Exact dimer ground states of a spin-½ chain with two dimers per cell

Each cell n ∈ ℤ has spins aₙ, bₙ, cₙ and dₙ of length ½ (ħ = 1), in that order. With Tₙ = aₙ + bₙ and Uₙ = cₙ + dₙ,

H = D + λV, D = Σₙ [0.5 Tₙ² + 0.5 Uₙ²], V = Σₙ [cₙ·Tₙ + aₙ·Uₙ + aₙ₊₁·Uₙ − bₙ₊₁·Uₙ].

Singlets on these dimers have energy 0. Bracket the range −λ₋ ≤ λ ≤ λ₊ in which no state is lower.

Bounds are rounded outwards (lower ones down, upper ones up), but values after ≈ are rounded to the nearest. Percentages come from the printed bounds.

If C is a spin, or a sum of spins, outside a dimer of total spin T, and has length at most ℓ, then −r T²/2 ≤ C·T ≤ ℓ T²/2, with r = 1 for ℓ = ½ and ℓ + 1 otherwise, the triplet being the worst case. H ≥ 0 as long as each dimer's term in D pays for its terms in λV.

For λ > 0, the terms of V, grouped by dimer, obey cₙ·Tₙ ≥ −Tₙ²/2 and (aₙ + aₙ₊₁)·Uₙ − bₙ₊₁·Uₙ ≥ −(2 + 1/2) Uₙ²/2, so λ₊ ≥ 2/5. H is also the sum of the translates of

0.5 T₂² + 0.3 U₁² + 0.2 U₂² + λ[c₂·T₂ + a₂·U₂ + a₂·U₁ − b₂·U₁],

which on c₁…d₂ first turns negative at |λ| = 0.7000 for total spin 0, 0.6532 for 1 and 0.6682 for 2 (and no sooner for any other), so λ₊ ≥ 0.653.

Any state with ⟨λV⟩ < 0 wins once |λ| > ⟨D⟩/|⟨V⟩|. Trial states that gained little or nothing are left out. As a product state that repeats every two cells, couple a₁ with c₁ to a singlet, so that ⟨a₁·c₁⟩ = −3/4; likewise c₂ with d₂; couple d₁ + b₂ (spin 1) with a₂ to total spin ½, pointing up, so that, for example, ⟨d₁·a₂⟩ = −1/2, ⟨dᶻ₁⟩ = 1/3 and ⟨aᶻ₂⟩ = −1/6; point b₁ up. Per cell this has ⟨D⟩ = 7/8 and ⟨V⟩ = −9/8, so λ₊ ≤ 7/9 ≈ 0.7778. The best state of a finite run, with singlets elsewhere, gives λ₊ ≤ 0.6978 on a₁…b₂ (total spin 1), 0.6855 on a₁…d₂ (1), 0.6827 on a₁…b₃ (1) and 0.6825 on a₁…d₃ (1). The shares printed above for c₁…d₂ are rounded, so its optimized bound below is higher. Sharing each term among its copies in a cluster, equally or optimally, gives these lower bounds on λ₊:

best cluster tried of each length | equal shares | optimized | short of 0.6825 by | time
c₁…d₂ | 0.5869 | 0.655 | 4.0% | 0.03 s
b₁…d₂ | 0.5869 | 0.655 | 4.0% | 0.03 s
c₁…b₃ | 0.437 | 0.6619 | 3.0% | 0.06 s
c₁…c₃ | 0.487 | 0.662 | 3.0% | 0.09 s
c₁…d₃ | 0.546 | 0.670 | 1.8% | 0.2 s
c₁…a₄ | 0.576 | 0.670 | 1.8% | 0.8 s
c₁…b₄ | 0.528 | 0.6725 | 1.5% | 4 s

So 0.6725 ≤ λ₊ ≤ 0.6825. The lower bound comes from the row c₁…b₄, and the upper from the finite run a₁…d₃, by separate certificates that are not printed.

For λ < 0, the terms of −V, grouped by dimer, obey −cₙ·Tₙ ≥ −(1/2) Tₙ²/2 and bₙ₊₁·Uₙ − (aₙ + aₙ₊₁)·Uₙ ≥ −(1 + 1) Uₙ²/2, so λ₋ ≥ 1/2. H is also the sum of the translates of

0.5 T₂² + 0.375 U₁² + 0.125 U₂² + λ[c₂·T₂ + a₂·U₂ + a₂·U₁ − b₂·U₁],

which on c₁…d₂ first turns negative at |λ| = 2.3540 for total spin 0, 0.7841 for 1, 0.7167 for 2 and 2.0000 for 3, so λ₋ ≥ 0.716.

As a product state that repeats every cell, couple d₁ + a₂ (spin 1) with b₂ to total spin ½, pointing up, so that, for example, ⟨d₁·b₂⟩ = −1/2, ⟨dᶻ₁⟩ = 1/3 and ⟨bᶻ₂⟩ = −1/6; point c₁ up. Per cell this has ⟨D⟩ = 7/6 and ⟨V⟩ = 49/36, so λ₋ ≤ 6/7 ≈ 0.8571. Finite runs give λ₋ ≤ 0.8400 on a₁…d₂ (total spin 1), 0.7940 on a₁…b₃ (2) and 0.7868 on a₁…d₃ (2). Matrix-product states of bond dimension χ give λ₋ ≤ 1.4032/1.8932 ≤ 0.7412 (χ = 4) and 1.3624/1.8452 ≤ 0.7384 (χ = 8). The shares printed above for c₁…d₂ are rounded, so its optimized bound below is higher. Clusters give these lower bounds on λ₋:

best cluster tried of each length | equal shares | optimized | short of 0.7384 by | time
c₁…d₂ | 0.598 | 0.717 | 2.9% | 0.03 s
c₁…a₃ | 0.715 | 0.717 | 2.9% | 0.03 s
c₁…b₃ | 0.671 | 0.7292 | 1.2% | 0.06 s
c₁…c₃ | 0.665 | 0.7319 | 0.88% | 0.08 s
a₁…b₃ | 0.714 | 0.7331 | 0.72% | 0.2 s
a₁…c₃ | 0.712 | 0.7347 | 0.50% | 0.6 s
d₁…c₄ | 0.712 | 0.7347 | 0.50% | 3 s

So 0.7347 ≤ λ₋ ≤ 0.7384. The lower bound comes from the row a₁…c₃, and the upper from the state with χ = 8, by separate certificates that are not printed.